A donor with three different masses

The masses along x, y and z are 1, 1.25 and 2.5. In effective atomic units H = ½p_x² + 0.4p_y² + 0.2p_z² − 1/r. Enclose E, the lowest level with even parity under x → −x, even parity under y → −y and even parity under z → −z, in the 3D continuum.

Bounds are rounded outwards (lower ones down, upper ones up). Gaps and percentages come from the printed numbers.

Lowering every inverse mass to 0.4 leaves a Coulomb level with n = 1, so E ≥ −1/(2·0.4·1²) ≥ −1.2500. The kinetic energy contains 0.2(p_x² + p_y² + p_z²) and 0.2(p_x² + p_y²). Each can take part of the charge, as a Coulomb problem in 3 and 2 dimensions with n ≥ 1 and 1/2. Shares in the ratio 0.4 : 0.1 give E ≥ −1/1 ≥ −1.0000. From above, the trial function e^(−λr) with nℓ, abs(m) = 1s, 0 has ⟨H⟩ = (11/30)λ² − λ, and λ = 1.4 gives E ≤ −0.6813.

To prove E ≥ ε, show that H − ε has no negative eigenvalue. For a share t of the kinetic energy, write H − ε = [t(p² + λ²)/2 − 1/r] + W. The bracket is diagonal in the Sturmians, which are Coulomb functions with the common exponent λ and ⟨1/r⟩ = 1. Its entries are tλn − 1, with n = radial nodes + ℓ + 1, so only the first few are negative. W is a sum of squares ‖Xψ‖². Projecting each Xψ on a few Sturmians can only lower it, and leaves a finite matrix (Bazley–Fox).

Take t = 0.4, λ = 1.95 and ε = −0.7606, so that W = 0.3p_x² + 0.2p_y² + 0.0001. Drop the last term, which is positive. Let c₁ to c₈ be ψ's coefficients on (nℓ, abs(m)) = (1s, 0), (2s, 0), (3s, 0), (3d, 2), (3d, 0), (4s, 0), (4d, 2), (4d, 0). The bracket is nonnegative on all others, and on these it gives
  −0.22c₁² + 0.56c₂² + 1.34c₃² + 1.34c₄² + 1.34c₅² + 2.12c₆² + 2.12c₇² + 2.12c₈².
Projected on n ≤ 3, the term in p_x² adds
  0.1755(c₁ + (√2/3)c₂ − (√3/3)c₃ − √2 c₄ + (√6/3)c₅ − (1/3)c₆ − (√3/3)c₇ + (1/3)c₈)²
  + 0.1950(c₂ − (√2/2)c₆ − (√6/2)c₇ + (√2/2)c₈)².
The term in p_y² adds
  0.1170(c₁ + (√2/3)c₂ − (√3/3)c₃ + √2 c₄ + (√6/3)c₅ − (1/3)c₆ + (√3/3)c₇ + (1/3)c₈)²
  + 0.1300(c₂ − (√2/2)c₆ + (√6/2)c₇ + (√2/2)c₈)².
The sum has the diagonal 0.0725, 0.950, 1.44, 1.93, 1.54, 2.32, 2.71, 2.32. Eliminating c₈ down to c₁ gives the pivots 2.32, 2.70, 2.30, 1.53, 1.90, 1.42, 0.879, 0.0024. With no negative pivots, E ≥ −0.7606.

Now every square is projected on n ≤ N + 1 and ℓ ≤ max ℓ + 1. The upper bound is Rayleigh–Ritz's on n ≤ N, with its own λ, and both are checked in interval arithmetic.
N | max ℓ | functions | λ | t | lower | upper | gap/binding | seconds, given λ
1 | 0 | 1 | 2 | 0.39 | −0.789 | −0.681 | 0.15 | 0.07
2 | 1 | 2 | 1.9 | 0.39 | −0.763 | −0.681 | 0.11 | 0.07
3 | 2 | 5 | 1.9 | 0.39 | −0.734 | −0.7124 | 0.030 | 0.07
5 | 4 | 14 | 1.9 | 0.39 | −0.7217 | −0.71525 | 0.0090 | 0.05
7 | 6 | 30 | 1.9 | 0.39 | −0.7184 | −0.71561 | 0.0039 | 0.06
10 | 9 | 70 | 1.9 | 0.39 | −0.7169 | −0.71571 | 0.0017 | 0.1
14 | 10 | 154 | 1.9 | 0.39 | −0.71619 | −0.715743 | 6.2e-4 | 0.1
20 | 12 | 336 | 1.9 | 0.39 | −0.71592 | −0.715748 | 2.4e-4 | 0.3
28 | 15 | 672 | 1.9 | 0.39 | −0.715813 | −0.715748 | 9.1e-5 | 2
λ and t are only roughly tuned in each row, so a row can do worse than an earlier bound. The binding energy obeys 0.715748 ≤ −E ≤ 0.715813, and relative gaps use its lower end. The earlier lower bounds fall short of the best upper one by 75% (heaviest mass), 40% (split charge) and 6.3% (the worked projection).

At N = 14 and ε = −0.71619, W = 0.305p_x² + 0.205p_y² + 0.005p_z² + 0.01224. Without the term in p_x², the bound is −0.99; without p_y², the bound is −0.91; without p_z², the bound is −0.7214.

Keeping only the lowest angular momenta, at N = 14 and the same λ, with t searched afresh:
max ℓ | its weight in ψ at N = 28 (uncertified) | lower | upper
0 | 0.9748 | −0.728 | −0.681
2 | 0.0246 | −0.71654 | −0.7144
4 | 5.7e-4 | −0.71620 | −0.71569
6 | 1.5e-5 | −0.71619 | −0.715741
8 | 4.4e-7 | −0.71619 | −0.715743

The best Ritz function's moments (uncertified), with the first trial's in brackets, are ⟨1/r⟩ ≈ 1.43 (1.40), ⟨x²⟩ ≈ 0.642 (0.510), ⟨y²⟩ ≈ 0.540 (0.510), ⟨z²⟩ ≈ 0.319 (0.510), ⟨p_x²⟩ ≈ 0.528 (0.653), ⟨p_y²⟩ ≈ 0.621 (0.653) and ⟨p_z²⟩ ≈ 1.02 (0.653).

Other levels, bounded the same way:
sector | level | lower | upper | level − E ≥ | ≤
even in x, even in y, odd in z | 1 | −0.22000 | −0.21999 | 0.49574 | 0.49583
even in x, odd in y, even in z | 1 | −0.16880 | −0.16879 | 0.54694 | 0.54703
even in x, odd in y, odd in z | 1 | −0.08806 | −0.08804 | 0.62768 | 0.62778

Varying the mass along z:
mass along z | binding at least | at most
0.75 | 0.48635 | 0.48640
1.75 | 0.64427 | 0.64433
2.5 | 0.71574 | 0.71582
3.5 | 0.78503 | 0.78518